Lehmann's bounds on three ³Σ⁺ levels of He₄H₂⁸⁺ (line, R = 1.25 bohr)

Two electrons move in the continuum around fixed nuclei: He(1), He(2), He(3), H(1), H(2) and He(4) lie on a line in that order, with spacing R, where R = 1.25. In atomic units Ĥ = h₁ + h₂ + 1/r₁₂, with h = −∇²/2 − 2/r_He(1) − 2/r_He(2) − 2/r_He(3) − 1/r_H(1) − 1/r_H(2) − 2/r_He(4). Energies omit the nuclear repulsion, 1/1.25 + 2·2/1.25 + 2·4/1.25 + 3·2/2.5 + 4/2.5 + 2·2/3.75 + 4/3.75 + 2/5 + 4/5 + 4/6.25 ≈ 18.373. The point group is C∞v, of whose rotations about the z axis only multiples of 45° are used to sort the states. In the sector ³Σ⁺ (totally symmetric), the levels are E₀ ≤ E₁ ≤ …, with each multiplet counted once. Enclose the lowest few together.

Energy bounds are rounded outwards (lower ones and ρ down, upper ones up), and certified gaps are rounded up. Heights above E₀ and their percentages come from the printed bounds.

The states of h below −2.56 are counted by the eigenvalues above 1 of its Birman–Schwinger kernel. Expanding that in 2310 Sturmians, with a bound on the rest, shows that eigenvalue number 17 is at most 0.979, so there are only 16: 8×σ + 3×π + δ. Gaussian orbitals |i⟩ approximate those, and 2×π + 3×σ more allow for correlation. Bounds on their residuals prove h ≥ Σ eᵢ|i⟩⟨i| − 2.56(1 − P), where P projects on all 23. These are the main ones used below, with their radius about the centre of charge, their mean inverse distance from each kind of centre (which shows where they sit) and their e:

orbital | √⟨r²⟩ | ⟨1/r_He(1)⟩ | ⟨1/r_He(2)⟩ | ⟨1/r_He(3)⟩ | ⟨1/r_H(1)⟩ | ⟨1/r_H(2)⟩ | ⟨1/r_He(4)⟩ | e
1σ | 1.51 | 0.69 | 1.63 | 1.35 | 0.54 | 0.31 | 0.22 | −6.522
2σ | 1.78 | 0.95 | 1.10 | 1.37 | 0.66 | 0.35 | 0.24 | −5.668
3σ | 2.54 | 0.73 | 0.54 | 0.50 | 0.74 | 0.84 | 0.82 | −4.771
4σ | 2.83 | 0.96 | 0.72 | 0.53 | 0.46 | 0.63 | 0.94 | −4.604
5σ | 2.3 | 0.46 | 0.56 | 0.75 | 0.98 | 0.73 | 0.85 | −4.088

Without repulsion a configuration has its bare energy, the sum of its e. A state with an electron outside P is only known to lie above −6.522 − 2.56 = −9.082, a ceiling on every bound from these orbitals. Bazley's projection restores part of the repulsion: by Cauchy–Schwarz, 1/r₁₂ is at least the operator that is (Q r₁₂ Q)⁻¹ on a set Q of configurations and 0 elsewhere, so that replacement lowers every level.

Alone in Q, a configuration is lifted by 1/⟨r₁₂⟩, which is less than its true ⟨1/r₁₂⟩, while the others stay at their bare energies. The lowest few are:

sector | configuration | bare | ⟨r₁₂⟩ | bare + 1/⟨r₁₂⟩ | ⟨1/r₁₂⟩
³Σ⁺ | 1σ 2σ | −6.522 − 5.668 = −12.190 | 1.838 | −11.65 | 0.629
³Σ⁺ | 1σ 3σ | −6.522 − 4.771 = −11.293 | 2.946 | −10.95 | 0.431
³Σ⁺ | 1σ 4σ | −6.522 − 4.604 = −11.126 | 2.937 | −10.79 | 0.467
³Σ⁺ | 1σ 5σ | −6.522 − 4.088 = −10.610 | 2.846 | −10.26 | 0.465
³Σ⁺ | 2σ 3σ | −5.668 − 4.771 = −10.439 | 3.217 | −10.13 | 0.412
³Σ⁺ | 2σ 4σ | −5.668 − 4.604 = −10.272 | 3.174 | −9.96 | 0.426
³Σ⁺ | 2σ 5σ | −5.668 − 4.088 = −9.756 | 2.961 | −9.42 | 0.448

That projection supplies a ρ ≤ Eₙ. Take the lowest n Ritz functions ψ of K correlated Gaussians, with upper bounds λ and residuals r = (Ĥ − λ)ψ. If their matrix of (Ĥ − x)(Ĥ − ρ) has k negative eigenvalues, then at least k levels lie between x and ρ, so Eₙ₋ₖ > x. That is Lehmann's bound. Even with half its kinetic energy, h is certified to stay above −10.9. So with T the electrons' kinetic energy and any s > 0, Ĥ + c ≥ (T + s)/2 for c = 21.8 + s/2. Dividing the product by Ĥ + c gives a weighted bound, in which (ρ + c)μ takes the place of ‖r‖² when x is near λ, for a certified μ ≥ 2⟨r|(T + s)⁻¹|r⟩. For comparison, "one by one" estimates the gap from applying that to single functions from the top down, each taking as its ρ the better of the result for the level above and Bazley's bound on it.

³Σ⁺ has 11·10/2 (σ⊗σ) + 5·4/2 (π⊗π) = 65 configurations. With Q made from the lowest orbitals:

orbitals | size of Q | E₀ ≥ | E₁ ≥ | E₂ ≥ | E₃ ≥
2 | 1 | −11.647 | −11.293 | −11.126 | −10.610
3 | 3 | −11.635 | −11.126 | −10.951 | −10.610
4 | 6 | −11.620 | −10.976 | −10.655 | −10.610
7 | 10 | −11.614 | −10.970 | −10.643 | −10.206
11 | 22 | −11.608 | −10.970 | −10.635 | −10.188
16 | 31 | −11.607 | −10.969 | −10.634 | −10.188
19 | 42 | −11.601 | −10.969 | −10.625 | −10.178
23 | 65 | −11.599 | −10.969 | −10.623 | −10.176

Take n = 3, ρ = −10.176, s = 5 and c = 24.3. In brackets is each Ritz value's gap to its weighted lower bound, with both rounded outwards:

K | λ₀ | λ₁ | λ₂ | seconds
12 | −11.427 (7.466) | −10.696 (5.443) | −10.372 (3.312) | 0.9
24 | −11.525 (3.557) | −10.841 (2.803) | −10.501 (2.043) | 1.7
48 | −11.567 (0.540) | −10.931 (0.931) | −10.572 (1.211) | 3.8
96 | −11.578 (0.075) | −10.954 (0.182) | −10.594 (0.368) | 11
192 | −11.581 (0.012) | −10.958 (0.032) | −10.599 (0.059) | 37
384 | −11.5822 (0.0012) | −10.9588 (0.0040) | −10.6000 (0.0070) | 150

At K = 384, the certified gaps compare with the estimates from the matrix's diagonal alone:

level | ‖r‖²/(ρ − λ) | unweighted gap | μ(ρ + c)/(ρ − λ) | weighted gap | one by one
E₀ | 0.460/1.4062 ≈ 0.33 | 0.42 | 0.000108·14.124/1.4062 ≈ 0.0011 | 0.0012 | 0.0023
E₁ | 0.606/0.7828 ≈ 0.77 | 0.94 | 0.000213·14.124/0.7828 ≈ 0.0038 | 0.0040 | 0.0083
E₂ | 0.565/0.4240 ≈ 1.3 | 1.1 | 0.000207·14.124/0.4240 ≈ 0.0069 | 0.0070 | 0.0069

level | leading configurations (uncertified) | best enclosure | height above E₀
E₀ | 1σ 2σ 98% | [−11.5834, −11.5822] | —
E₁ | 1σ 3σ 74%, 1σ 4σ 24% | [−10.9628, −10.9588] | [0.6194, 0.6246] (±0.42%)
E₂ | 1σ 4σ 69%, 1σ 3σ 24% | [−10.6070, −10.6000] | [0.9752, 0.9834] (±0.42%)